Temple's inequality for Rydberg atoms with blockade on a graph of six sites and seven bonds

The bonds ⟨ij⟩ are 1–2, 1–3, 2–3, 3–4, 3–5, 4–6, 5–6. Each atom is 0 or 1 (excited, at energy δ), and bonded atoms are never both excited. Each allowed flip has amplitude −g. Enclose the lowest eigenvalue E₀ for
  (a) g = 1; δ = −2
  (b) g = 1; δ = −1

Bounds on energies and overlaps are rounded outwards (lower ones down, upper ones up). Percentages come from the rounded numbers as printed.

(a) No off-diagonal element is positive, so by Perron–Frobenius some ground state is nonnegative and has every symmetry. Up to the site permutations (1 2) and (4 5), the amplitudes (with their weights) are ψ₁ on 000000 (1), ψ₂ on 100000 (2), ψ₃ on 001000 (1), ψ₄ on 000100 (2), ψ₅ on 000001 (1), ψ₆ on 100100 (4), ψ₇ on 100001 (2), ψ₈ on 001001 (1), ψ₉ on 000110 (1), ψ₁₀ on 100110 (2). The weight w counts the configurations that share an amplitude. H is symmetric for the squared norm Σ wψ², and ⟨H⟩ = Σ wψ(Hψ)/Σ wψ². On the amplitudes, H acts as
  (Hψ)₁ = −2ψ₂ − ψ₃ − 2ψ₄ − ψ₅
  (Hψ)₂ = −ψ₁ − 2ψ₂ − 2ψ₆ − ψ₇
  (Hψ)₃ = −ψ₁ − 2ψ₃ − ψ₈
  (Hψ)₄ = −ψ₁ − 2ψ₄ − 2ψ₆ − ψ₉
  (Hψ)₅ = −ψ₁ − 2ψ₅ − 2ψ₇ − ψ₈
  (Hψ)₆ = −ψ₂ − ψ₄ − 4ψ₆ − ψ₁₀
  (Hψ)₇ = −ψ₂ − ψ₅ − 4ψ₇
  (Hψ)₈ = −ψ₃ − ψ₅ − 4ψ₈
  (Hψ)₉ = −2ψ₄ − 4ψ₉ − 2ψ₁₀
  (Hψ)₁₀ = −2ψ₆ − ψ₉ − 6ψ₁₀

Delete row and column 10. What is left maps (1, 1, 1, 1, 1, 1, 1, 1, 1) to (−6, −6, −4, −6, −6, −6, −6, −6, −6), so none of its levels is below the smallest entry-by-entry ratio of the second vector to the first (Barta). By interlacing, the second level of these equations is at least β = −6. Then ⟨(H − E₀)(H − β)⟩ ≥ 0 gives E₀ ≥ ⟨H⟩ − σ²/(β − ⟨H⟩), for a state of variance σ² with ⟨H⟩ < β (Temple), while E₀ ≤ ⟨H⟩.

ψ = (1, 1, 0, 1, 0, 2, 0, 0, 3, 4) has Hψ = (−4, −7, −1, −10, −1, −14, −1, 0, −22, −31), and
  ⟨ψ|ψ⟩ = 1 + 2 + 2 + 16 + 9 + 32 = 62
  ⟨ψ|Hψ⟩ = −4 − 14 − 20 − 112 − 66 − 248 = −464
  ⟨Hψ|Hψ⟩ = 16 + 98 + 1 + 200 + 1 + 784 + 2 + 484 + 1922 = 3508
So ⟨H⟩ = −464/62 = −232/31 ≤ −7.4838 and σ² = 3508/62 − (464/62)² ≈ 0.5723. In terms of the three sums, Temple's bound is (β⟨ψ|Hψ⟩ − ⟨Hψ|Hψ⟩)/(β⟨ψ|ψ⟩ − ⟨ψ|Hψ⟩), so E₀ ≥ [−6·(−464) − 3508]/[−6·62 + 464] = −181/23 ≥ −7.8696.

ψ = (2, 3, 0, 5, 1, 7, 1, 0, 12, 16) has Hψ = (−17, −23, −2, −38, −6, −52, −8, −1, −90, −122), and
  ⟨ψ|ψ⟩ = 4 + 18 + 50 + 1 + 196 + 2 + 144 + 512 = 927
  ⟨ψ|Hψ⟩ = −34 − 138 − 380 − 6 − 1456 − 16 − 1080 − 3904 = −7014
  ⟨Hψ|Hψ⟩ = 289 + 1058 + 4 + 2888 + 36 + 10816 + 128 + 1 + 8100 + 29768 = 53088
So ⟨H⟩ = −7014/927 = −2338/309 ≤ −7.5663 and σ² = 53088/927 − (7014/927)² ≈ 0.0191. Then E₀ ≥ [−6·(−7014) − 53088]/[−6·927 + 7014] = −917/121 ≥ −7.5786. This state's squared overlap with the ground state is at least (β − ⟨H⟩)/(β − E₀) (Eckart), and so by the lower bound at least 0.992.

Hence −7.5786 ≤ E₀ ≤ −7.5663, a gap of 0.79% of the trial energy's depth below the best unsymmetrized configuration (at −6). Numerically (uncertified) E₀ ≈ −7.5701, so the lower bound has 69% of the slack.

(b) Now
  (Hψ)₁ = −2ψ₂ − ψ₃ − 2ψ₄ − ψ₅
  (Hψ)₂ = −ψ₁ − ψ₂ − 2ψ₆ − ψ₇
  (Hψ)₃ = −ψ₁ − ψ₃ − ψ₈
  (Hψ)₄ = −ψ₁ − ψ₄ − 2ψ₆ − ψ₉
  (Hψ)₅ = −ψ₁ − ψ₅ − 2ψ₇ − ψ₈
  (Hψ)₆ = −ψ₂ − ψ₄ − 2ψ₆ − ψ₁₀
  (Hψ)₇ = −ψ₂ − ψ₅ − 2ψ₇
  (Hψ)₈ = −ψ₃ − ψ₅ − 2ψ₈
  (Hψ)₉ = −2ψ₄ − 2ψ₉ − 2ψ₁₀
  (Hψ)₁₀ = −2ψ₆ − ψ₉ − 3ψ₁₀

Delete row and column 6. What is left maps (3, 2, 2, 2, 3, 2, 2, 4, 3) to (−13, −7, −7, −9, −12, −9, −9, −18, −13), so β = −9/2.

ψ = (2, 2, 1, 3, 1, 3, 1, 0, 4, 4) has Hψ = (−12, −11, −3, −15, −5, −15, −5, −2, −22, −22), and
  ⟨ψ|ψ⟩ = 4 + 8 + 1 + 18 + 1 + 36 + 2 + 16 + 32 = 118
  ⟨ψ|Hψ⟩ = −24 − 44 − 3 − 90 − 5 − 180 − 10 − 88 − 176 = −620
  ⟨Hψ|Hψ⟩ = 144 + 242 + 9 + 450 + 25 + 900 + 50 + 4 + 484 + 968 = 3276
So ⟨H⟩ = −620/118 = −310/59 ≤ −5.2542 and σ² = 3276/118 − (620/118)² ≈ 0.1557. Then E₀ ≥ [−(9/2)·(−620) − 3276]/[−(9/2)·118 + 620] = −486/89 ≥ −5.4607.

ψ = (8, 7, 2, 10, 4, 10, 3, 2, 16, 16) has Hψ = (−40, −38, −12, −54, −20, −53, −17, −10, −84, −84), and
  ⟨ψ|ψ⟩ = 64 + 98 + 4 + 200 + 16 + 400 + 18 + 4 + 256 + 512 = 1572
  ⟨ψ|Hψ⟩ = −320 − 532 − 24 − 1080 − 80 − 2120 − 102 − 20 − 1344 − 2688 = −8310
  ⟨Hψ|Hψ⟩ = 1600 + 2888 + 144 + 5832 + 400 + 11236 + 578 + 100 + 7056 + 14112 = 43946
So ⟨H⟩ = −8310/1572 = −1385/262 ≤ −5.2862 and σ² = 43946/1572 − (8310/1572)² ≈ 0.0109. Then E₀ ≥ [−(9/2)·(−8310) − 43946]/[−(9/2)·1572 + 8310] = −6551/1236 ≥ −5.3002. This state's squared overlap with the ground state is at least 0.982.

Hence −5.3002 ≤ E₀ ≤ −5.2862, a gap of 0.61% of the trial energy's depth below the best unsymmetrized configuration (at −3). Numerically E₀ ≈ −5.2886, so the lower bound has 83% of the slack.